Free energy of the Ising ferromagnet on the Cairo pentagonal lattice

The infinite Cairo pentagonal lattice has sites A to F in each cell (x,y). The bonds are A–B, A–C, A–E(0,−1), B–C(1,0), B–D, B–F(0,−1), C–E, D–E, D–F, E–F(−1,0) and their translates, where a bare letter means cell 0. Each site has a spin + or −, and δᵢⱼ is 1 for equal spins and 0 otherwise. The Boltzmann weight has a factor 4^δᵢⱼ for each bond. Up to a shift of the energy's zero, that is H = −ΣJσᵢσⱼ with βJ = 0.693. Z sums these weights on a box of N sites with free boundaries. Bound p = lim (ln Z)/N, which is −βf per site.

Bounds are rounded outwards (lower ones down, upper ones up). Gaps and percentages come from the printed numbers.

Give the states +, − independent probabilities (54/55, 1/55) on A, C, D and F; (173/174, 1/174) on B and E. By Gibbs–Bogoliubov, p is at least any state's entropy plus its mean log weight, here 0.07238 + 1.62314 ln 4, so p ≥ 2.3225.

Order the sites by y, then x, then letter, and write the weight as a product of one factor W per site, which depends on that site and on a few earlier ones, its shield. Summing over the last site turns its W into a number R(shield), and so on backwards, so each site multiplies Z by between min R and max R. Moving a positive factor from some sites in one W to their translates in another leaves p unchanged, and can make R more even. Each site is numbered 0, and its shield 1, 2, … is the first k of its list, but always includes those before the semicolon, with which it interacts.
A: E(0,−1); F(0,−1), B(−1,0), F(−1,0), E(1,−1), F(1,−1), E(2,−1), E(−1,0), F(2,−1), F(−2,0)
B: A, F(0,−1); F(−1,0), E(1,−1), F(1,−1), B(−1,0), E(2,−1), F(2,−1), E(−1,0), E(3,−1)
C: A, B(−1,0); F(−1,0), B, E(−1,0), F(1,−1), E(1,−1), F(−2,0), E(2,−1), E(−2,0)
D: B; F(−1,0), C, F(1,−1), E(1,−1), E(−1,0), E(2,−1), F(2,−1), F(−2,0), E(−2,0)
E: D, C, F(−1,0); E(−1,0), B, F(1,−1), E(1,−1), F(−2,0), E(−2,0), E(2,−1)
F: D; E, B, F(1,−1), E(1,−1), F(−1,0), E(2,−1), E(−1,0), F(2,−1), F(−2,0)
Shield states are listed up to reversing all spins.

With nothing moved, only the sites that interact with site 0 matter.
A: W = 4^δ₀₁, and R = 4 + 1 = 5 always.
B: W = 4^(δ₀₁ + δ₀₂), so R(++) = 16 + 1 = 17, R(+−) = 2×4 = 8.
C: W = 4^(δ₀₁ + δ₀₂), so R(++) = 16 + 1 = 17, R(+−) = 2×4 = 8.
D: W = 4^δ₀₁, and R = 4 + 1 = 5 always.
E: W = 4^(δ₀₁ + δ₀₂ + δ₀₃), so R(+++) = 64 + 1 = 65, R(++−) = R(+−+) = R(+−−) = 16 + 4 = 20.
F: W = 4^δ₀₁, and R = 4 + 1 = 5 always.
Hence 5 × 8 × 8 × 5 × 20 × 5 ≤ e^(6p) ≤ 5 × 17 × 17 × 5 × 65 × 5, and 1.997 ≤ p ≤ 2.445.

At k = 2, move factors from 1,2 of A to 2,0 of F and 1,2 of B to 0,2 of A.
A: W = 4^δ₀₁ · (2/3)^δ₁₂ · 2^δ₀₂, and R = 16/3 + 2/3 = 6 always.
B: W = 4^(δ₀₁ + δ₀₂) · (1/2)^δ₁₂, so R(++) = 8 + 1/2 = 17/2, R(+−) = 2×4 = 8.
C: W = 4^(δ₀₁ + δ₀₂), so R(++) = 16 + 1 = 17, R(+−) = 2×4 = 8.
D: W = 4^δ₀₁, and R = 4 + 1 = 5 always.
E: W = 4^(δ₀₁ + δ₀₂ + δ₀₃), so R(+++) = 64 + 1 = 65, R(++−) = R(+−+) = R(+−−) = 16 + 4 = 20.
F: W = 4^δ₀₁ · (3/2)^δ₀₂, so R(++) = 6 + 1 = 7, R(+−) = 4 + 3/2 = 11/2.
Hence 6 × 8 × 8 × 5 × 20 × 11/2 ≤ e^(6p) ≤ 6 × 17/2 × 17 × 5 × 65 × 7, and 2.043 ≤ p ≤ 2.416.

At k = 3, move factors from 1,2 of A to 2,0 of F; 1,2 of B to 0,2 of A; 1,2 of C to 0,3 of A; 2,3 of E to 0,3 of C; 1,2 of E to 0,3 of D; 1,3 of E to 0,2 of D and 1,2 of F to 1,0 of E.
A: W = 4^δ₀₁ · (8/11)^δ₁₂ · (13/6)^δ₀₂ · (8/5)^δ₀₃, so R(+++) = 1664/165 + 8/11 = 1784/165, R(++−) = R(+−−) = 208/33 + 64/55 = 112/15, R(+−+) = 32/5 + 13/6 = 257/30.
B: W = 4^(δ₀₁ + δ₀₂) · (6/13)^δ₁₂, so R(+++) = R(++−) = 96/13 + 6/13 = 102/13, R(+−+) = R(+−−) = 2×4 = 8.
C: W = 4^(δ₀₁ + δ₀₂) · (5/8)^δ₁₂ · (7/4)^δ₀₃, so R(+++) = 35/2 + 5/8 = 145/8, R(++−) = 10 + 35/32 = 355/32, R(+−+) = R(+−−) = 7 + 4 = 11.
D: W = 4^δ₀₁ · (19/10)^(δ₀₂ + δ₀₃), so R(+++) = 361/25 + 1 = 386/25, R(++−) = R(+−+) = 38/5 + 19/10 = 19/2, R(+−−) = 4 + 361/100 = 761/100.
E: W = 4^(δ₀₁ + δ₀₂ + δ₀₃) · (4/7)^δ₂₃ · (10/19)^(δ₁₂ + δ₁₃) · (6/5)^δ₀₁, so R(+++) = 12.156708 + 0.158290 ≈ 12.31, R(++−) = R(+−+) = 10.105 + 2.105 = 12.21, R(+−−) = 2.743 + 9.143 ≈ 11.89.
F: W = 4^δ₀₁ · (11/8)^δ₀₂ · (5/6)^δ₁₂, so R(+++) = R(++−) = 55/12 + 5/6 = 65/12, R(+−+) = R(+−−) = 4 + 11/8 = 43/8.
Hence, rounding outwards, 112/15 × 102/13 × 11 × 761/100 × 11.88 × 43/8 ≤ e^(6p) ≤ 1784/165 × 8 × 145/8 × 386/25 × 12.32 × 65/12, and 2.109 ≤ p ≤ 2.383.

Next, arbitrary moved factors are optimized for each side separately, the lower one by a local search, which tries breaking the symmetry only up to k = 8. The upper bound is then the Markov entropy decomposition, which replaces the entropy per site by that of a site given its shield. Gaps are relative to Δ = p − 1.8484, the gain over uniformly random states, which is 0.478 at the midpoint of the best bounds.
k | shield states | p ≥ | p ≤ | gap/Δ | time
1 | 11 | 2.325 | 2.445 | 25% | 0.2 s
2 | 14 | 2.325 | 2.388 | 13% | 0.2 s
3 | 24 | 2.325 | 2.354 | 6.1% | 0.3 s
4 | 48 | 2.325 | 2.341 | 3.3% | 0.5 s
6 | 192 | 2.3259 | 2.3296 | 0.77% | 0.9 s
8 | 768 | 2.3259 | 2.3282 | 0.48% | 6 s
10 | 3,072 | 2.32593 | 2.32676 | 0.17% | 25 s

The table's best lower bound uses factors that break the symmetry as the product state does. The symmetric ones found give only 2.260. The Bethe approximation, 2.32581, lies 0.025% of Δ below the best lower bound. At k = 6, the upper bound is 2.445 with nothing moved, no better with one-site factors, 2.3303 with pairs, no better with triples and 2.3296 with four-site factors, as with all factors.

The local distribution that attains the k = 10 upper bound has, uncertified, ⟨δᵢⱼ⟩ = 0.962, against 0.974 in the product state. With the weight 4^(δᵢⱼ) changed to w^(δᵢⱼ), w = 80/21 gives p ≤ 2.24888 and w = 21/5 gives p ≤ 2.40532. As p is convex in ln w, with slope (5/3)⟨δᵢⱼ⟩, chords to p ≥ 2.32593 prove 0.947 ≤ ⟨δᵢⱼ⟩ ≤ 0.977, averaged over bonds. For the entropy s = p − (5/3)⟨δᵢⱼ⟩ ln(4) that means 0.068 ≤ s ≤ 0.139, out of ln 2 = 0.693.